Partition function of an Ising spin glass on the complete bipartite graph K(4,6)

Spins σ = ±1 on sites a to j have H = −ΣJσσ′ over 24 bonds.
J = 1: ah, ai, bg, bh, ce, ci, dh
J = −1: bi, cj, df, dj
J = 2: af, cg, di
J = −2: ae, ag, aj, be, bf, bj, cf, ch, de, dg
Bound ln Z at kT = 3.

Bounds are rounded outwards (lower ones down, upper ones up), and the gaps between them come from the printed numbers.

As a trial state, keep only the tree ae, ag, be, bj, cf, cg, ch, de, di. Correlations multiply along it, with t₁ = tanh(1/3) = 0.3215 and t₂ = tanh(2/3) = 0.5828, so the other bonds' J⟨σσ⟩ are: af via gc, 2t₂³; ah via gc, t₂³; ai via ed, t₂³; aj via eb, 2t₂³; bf via eagc, −2t₂⁵; bg via ea, −t₂³; bh via eagc, t₂⁵; bi via ed, −t₂³; ce via ga, t₂³; ci via gaed, −t₂⁵; cj via gaeb, −t₂⁵; df via eagc, −t₂⁵; dg via ea, 2t₂³; dh via eagc, t₂⁵; dj via eb, t₂³. Gibbs–Bogoliubov adds (8t₂³ − 3t₂⁵)/T to 10 ln 2 + 9 ln cosh(2/3), so ln Z ≥ 9.259. Retuning the tree's correlations gives 9.657, with ag moving most, to −0.93.

If a random tree contains each bond with probability ρ, then H is the mean of tree models with couplings J/ρ, and convexity bounds ln Z from above. With the three trees
ae, af, ah, bf, cg, ci, df, dg, dj
ag, aj, be, bh, ce, cf, cj, de, di
ae, ai, bf, bg, bi, bj, ch, dh, di
equally likely, ln Z ≤ 10 ln 2 + (17/3) ln cosh(1) + (10/3) ln cosh(2) ≤ 13.807. Weighting all spanning trees by Π|J| makes ρ = |J| times the effective resistance: it runs from about 0.25 on bg to about 0.51 on ch. The unrounded values give 13.617.

Any n sites can hold Σρ ≤ n − 1, and within that limit the best ρ evens out |J|/ρ. The densest part is the whole graph, with Σ|J| = 37 for nine tree bonds. So ln Z ≤ 10 ln 2 + 9 ln cosh(37/27) ≤ 13.590, whatever the signs.

Splitting Z by the relative signs of some spins merges them into one, which feels the sum of their fields. Each line bounds one branch's ln Z with its own best ρ, after any constant ΣJσσ′/T among the merged spins.
a = b: field −4e − g + 2h − 4j; 9 ln 2 + 2 ln cosh(4/3) + 4 ln cosh(5/4) + 2 ln cosh(1) ≤ 11.0636
a = −b: field 4f − 3g + 2i; 9 ln 2 + ln cosh(4/3) + 4 ln cosh(5/4) + 2 ln cosh(1) + ln cosh(2/3) ≤ 10.5638
a = b = c: field −3e − 2f + g + i − 5j; 8 ln 2 + ln cosh(5/3) + 5 ln cosh(1) + ln cosh(1/3) ≤ 8.778
a = b = −c: field −5e + 2f − 3g + 4h − i − 3j; 8 ln 2 + ln cosh(5/3) + 4 ln cosh(4/3) + 2 ln cosh(1) ≤ 10.251
a = −b = c: field e + 2f − g − 2h + 3i − j; 8 ln 2 + ln cosh(1) + 5 ln cosh(14/15) + ln cosh(2/3) ≤ 8.107
a = −b = −c: field −e + 6f − 5g + 2h + i + j; 8 ln 2 + ln cosh(2) + ln cosh(5/3) + 4 ln cosh(1) + ln cosh(2/3) ≤ 9.822
The table sums Z over these branches and those of further splits, giving each its own retuned tree for the lower bound. The spins are picked greedily for the upper bound, in an untimed search. Gaps are relative to ln Z − 10 ln 2, which by enumeration is 3.227.
spins merged | ln Z ≥ | ln Z ≤ | gap | time
ab | 9.987 | 11.538 | 48% | 0.1 s
abc | 10.088 | 10.943 | 26% | 0.2 s
abcd | 10.157 | 10.158 | 0.031% | 0.03 s

Of 90 rings of 4 bonds, 48 are frustrated. Enumeration gives the levels −23 (×2), −21 (×8), −19 (×4), −17 (×4), … and ln Z = 10.158. Bethe's choice ρ = 1 gives 10.229, which the bounds already show to be too high. At other temperatures, without branching, ln Z is bounded as follows.
T | tree ≥ | exact | reweighted ≤
12 | 7.05 | 7.15 | 7.45
6 | 7.48 | 7.79 | 8.90
3/2 | 16.65 | 16.86 | 25.40
3/4 | 31.55 | 31.61 | 50.03